Exactly solvable pieces for the spin-1 Heisenberg model on a bond-depleted face-centred cubic lattice, J = (1, 1/2, 1/2, 1/4)

Spins 1 sit on an infinite face-centred cubic lattice with 1/6 of its bonds removed. Its 3D cell has two sites (A1, A2), and A2(−1,1,−1) is A2 shifted by (−1,1,−1) cells. Each cell's ten bonds form four symmetry classes:
class 1, J₁ = 1: A1–A2, A1–A2(−1,1,−1) (making chains)
class 2, J₂ = 1/2: A1–A1(1,0,0), A2–A2(1,0,0) (making chains)
class 3, J₃ = 1/2: A1–A1(0,1,0), A1–A1(1,−1,0), A2–A2(0,1,0), A2–A2(1,−1,0) (making sheets)
class 4, J₄ = 1/4: A1–A2(0,1,0), A1–A2(0,0,−1) (making chains)
H = Σ J Sᵢ·Sⱼ counts each bond once, with ħ = 1. Bound the ground-state energy per site, e.

Decimal bounds are rounded outwards (lower ones down, upper ones up). Gaps and percentages come from the printed numbers.

Let cₖ be the mean of ⟨S·S⟩ over class k. The classes have 1, 1, 2 and 1 bonds per site, so e = c₁ + (1/2)c₂ + c₃ + (1/4)c₄. An operator inequality on a small piece, averaged over its symmetry copies, constrains c₁, c₂, c₃ and c₄ in any state. Minimizing e under such constraints gives a lower bound. A piece's sites are numbered as listed, and a sum of spins shares its letter with its quantum number.

Single bonds allow −2 ≤ c₁, c₂, c₃, c₄ ≤ 1, so e ≥ −11/2, with the optimum c = (−2, −2, −2, −2).

Stars.
(a) On the four-arm star {A1, A2, A1(1,0,0), A1(−1,0,0), A2(−1,1,−1)}, K = S₂+S₃+S₄+S₅ and T = S₁+K give S₁·K = (1/2)T(T+1) − (1/2)K(K+1) − 1, with minimum −5 at (K, T) = (4, 3) (next −4 at (3, 2), then −3 at (2, 1)). Its bonds 1–2, 1–5 (class 1) and 1–3, 1–4 (class 2) give 2c₁ + 2c₂ ≥ −5, which the last optimum's −8 violates.
(b) On the six-arm star {A1, A2, A1(1,0,0), A1(−1,0,0), A2(0,1,0), A2(0,0,−1), A2(−1,1,−1)}, K = S₂+…+S₇ and T = S₁+K give S₁·K = (1/2)T(T+1) − (1/2)K(K+1) − 1, with minimum −7 at (K, T) = (6, 5) (next −6 at (5, 4), then −5 at (4, 3)). Its bonds 1–2, 1–7 (class 1), 1–3, 1–4 (class 2) and 1–5, 1–6 (class 4) give 2c₁ + 2c₂ + 2c₄ ≥ −7, which the last optimum's −12 violates.
(c) The six-arm star {A1, A2, A1(0,1,0), A1(0,−1,0), A1(1,−1,0), A1(−1,1,0), A2(−1,1,−1)} has the levels of (b). Its bonds 1–2, 1–7 (class 1) and 1–3, 1–4, 1–5, 1–6 (class 3) give 2c₁ + 4c₃ ≥ −7, which the last optimum's −12 violates.
By (a), (b) and (c), e = (1/8)(2c₁ + 2c₂) + (1/8)(2c₁ + 2c₂ + 2c₄) + (1/4)(2c₁ + 4c₃) ≥ −5/8 − 7/8 − 7/4 = −13/4, now at c = (−3/2, −1, −1, −1).

Simplices.
(d) On the triangle {A1, A2, A2(0,1,0)}, T = S₁+S₂+S₃ gives S₁·S₂ + S₁·S₃ + S₂·S₃ = (1/2)T(T+1) − 3, with minimum −3 at T = 0 (next −2 at 1, then 0 at 2). Its bonds 1–2 (class 1), 2–3 (class 3) and 1–3 (class 4) give c₁ + c₃ + c₄ ≥ −3, which the last optimum's −7/2 violates.
The new optimum also rests on a piece of an earlier kind.
(e) On the eight-arm star {A1, A2, A1(1,0,0), A1(−1,0,0), A1(0,1,0), A1(0,−1,0), A1(1,−1,0), A1(−1,1,0), A2(−1,1,−1)}, K = S₂+…+S₉ and T = S₁+K give S₁·K = (1/2)T(T+1) − (1/2)K(K+1) − 1, with minimum −9 at (K, T) = (8, 7) (next −8 at (7, 6), then −7 at (6, 5)). Its bonds 1–2, 1–9 (class 1), 1–3, 1–4 (class 2) and 1–5, 1–6, 1–7, 1–8 (class 3) give 2c₁ + 2c₂ + 4c₃ ≥ −9, which the last optimum's −9 just meets.
By (a), (c), (e) and (d), e = (3/16)(2c₁ + 2c₂) + (1/8)(2c₁ + 4c₃) + (1/16)(2c₁ + 2c₂ + 4c₃) + (1/4)(c₁ + c₃ + c₄) ≥ −15/16 − 7/8 − 9/16 − 3/4 = −25/8, now at c = (−3/2, −1, −1, −1/2).

Complete multipartite pieces gain nothing, as c = (−3/2, −1, −1, −1/2) still satisfies all 12 inequalities kept for these pieces, which aren't listed here.

Pieces with weighted inner bonds.
(f) On the 5-site piece {A1, A2(−1,1,−1), A1(0,−1,0), A2, A1(−1,0,0)}, K = S₄+S₅, L = S₃+K, M = S₂+L and T = S₁+M give 3S₁·M + S₃·K = (3/2)T(T+1) − (3/2)M(M+1) + (1/2)L(L+1) − (1/2)K(K+1) − 4, with minimum −13 at (K, L, M, T) = (2, 2, 3, 2) and (2, 3, 4, 3) (next −12 at (2, 1, 2, 1)). Its bonds 1–2, 1–4 (class 1), 1–5 (class 2), 1–3, 3–5 (class 3) and 3–4 (class 4), counted with their weights, give 6c₁ + 3c₂ + 4c₃ + c₄ ≥ −13, which the last optimum's −33/2 violates.
(g) On the 7-site piece {A1, A1(0,−1,0), A2, A1(1,−1,0), A1(−1,1,0), A1(0,1,0), A2(−1,1,−1)}, K = S₃+S₄, L = S₂+K, M = S₆+S₇, N = S₅+M, P = L+N and T = S₁+P give 2S₁·P + S₅·M + S₂·K = T(T+1) − P(P+1) + (1/2)N(N+1) − (1/2)M(M+1) + (1/2)L(L+1) − (1/2)K(K+1) − 4, with minimum −12 at (K, L, M, N, P, T) = (2, 1, 2, 1, 2, 1), (2, 1, 2, 2, 3, 2) and (2, 2, 2, 2, 4, 3) (next −11 at (2, 1, 2, 3, 4, 3) and (2, 2, 2, 3, 5, 4)), up to swapping like groups of sites. Its bonds 1–3, 1–7 (class 1), 2–4, 5–6 (class 2), 1–2, 1–4, 1–5, 1–6 (class 3) and 2–3, 5–7 (class 4), counted with their weights, give 4c₁ + 2c₂ + 8c₃ + 2c₄ ≥ −12, which the last optimum's −17 violates.
By (f) and (g), e = (1/8)(6c₁ + 3c₂ + 4c₃ + c₄) + (1/16)(4c₁ + 2c₂ + 8c₃ + 2c₄) ≥ −13/8 − 3/4 = −19/8, now at c = (−5/4, −1, −1/2, −1/2).

Trial states give upper bounds.
Point the spins in a plane, with A1 at 0°, A2 at 165°, and turn them by 225°, 105° and 240° per cell along the three axes. Then c₁ = cos 165°, c₂ = cos 135°, c₃ = (1/2)cos 105° + (1/2)cos 120° and c₄ = (1/2)cos 75° + (1/2)cos 90°, so e ≤ −1.6665.
Put A2 down and A1 up, reversing with each step along the first or third axis. Then 2 of 2, 2 of 2, 2 of 4 and 1 of 2 bonds are antiparallel, so c = (−1, −1, 0, 0) and e ≤ −3/2 = −1.5.
On each antiparallel bond of class 1, 2 or 3, with i up and j down, now apply exp(−2iθ SˣᵢSʸⱼ), and write s = sin θ, u = cos θ. These gates commute, and a partner of spin S shortens a site's mean spin by u^(2S). Summing 2S over a site's partners gives m = 12. With g = uᵐ⁻¹, a gated bond's ⟨S·S⟩ is multiplied by gᵢgⱼ + s(gᵢ + gⱼ), and any other's by u^(2S) for each partner that its ends don't share:
  c₁ = −u²² − 2su¹¹
  c₂ = −u²² − 2su¹¹
  c₃ = (1/2)u¹⁶ − (1/2)u²² − su¹¹
  c₄ = (1/2)u¹⁶ − (1/2)u²⁴
At s = 0.1, c ≈ (−1.0846, −1.0846, −0.0809, 0.0182) and e ≤ −1.7032.

Each row keeps the pieces above it, except in the last column. Gaps run from the exact fractions above to the −1.7032 of the gated state, relative to its magnitude.
pieces added | inequalities kept for these pieces (the strongest for each left side) | e ≥ | gap | e ≥ from these and single bonds
single bonds | 8 | −5.5000 | 223% | −5.5000
stars | 43 | −3.2500 | 91% | −3.2500
simplices | 2 | −3.1250 | 83% | −3.6250
complete multipartite pieces | 12 | −3.1250 | 83% | −3.8750
pieces with weighted inner bonds | 370 | −2.3750 | 39% | −2.3750
The last column also rests on:
  c₂ + 2c₃ ≥ −3, from equal weights on the triangle {A1, A1(1,0,0), A1(0,1,0)}
  2c₁ + 2c₃ ≥ −6, from equal weights on the square {A1, A2(0,1,0), A2, A1(0,1,0)} (opposite corners first)
  c₁ + 2c₂ + 2c₃ + c₄ ≥ −8, from equal weights on the complete bipartite graph of 2 + 3 sites {A1, A1(0,1,0), A1(1,0,0), A2(0,1,0), A1(−1,1,0)}
  2c₁ + 2c₂ + c₃ + c₄ ≥ −8, from equal weights on the complete bipartite graph of 2 + 3 sites {A1, A2(1,0,0), A2, A1(1,0,0), A2(0,1,0)}
  for simplices, e = (3/4)c₁ + (1/8)c₂ + (3/8)(c₂ + 2c₃) + (1/4)(c₁ + c₃ + c₄) ≥ −3/2 − 1/4 − 9/8 − 3/4 = −29/8
  for complete multipartite pieces, e = (5/16)(2c₁ + 2c₃) + (1/8)(c₁ + 2c₂ + 2c₃ + c₄) + (1/8)(2c₁ + 2c₂ + c₃ + c₄) ≥ −15/8 − 1 − 1 = −31/8
Of the inequalities kept in all rows together, 416 aren't printed above, as no bound in the table needs them.

So −2.3750 ≤ e ≤ −1.7032. The gated state leaves slack 2.9332 in (f) and 4.8816 in (g). Multiplied by 1/8 and 1/16, that is 55% and 45% of the gap of 0.6718. With e ≤ −1.7032, single bonds and the lettered inequalities force c₁ ≤ 0.594; −1.547 ≤ c₃ ≤ 0.797.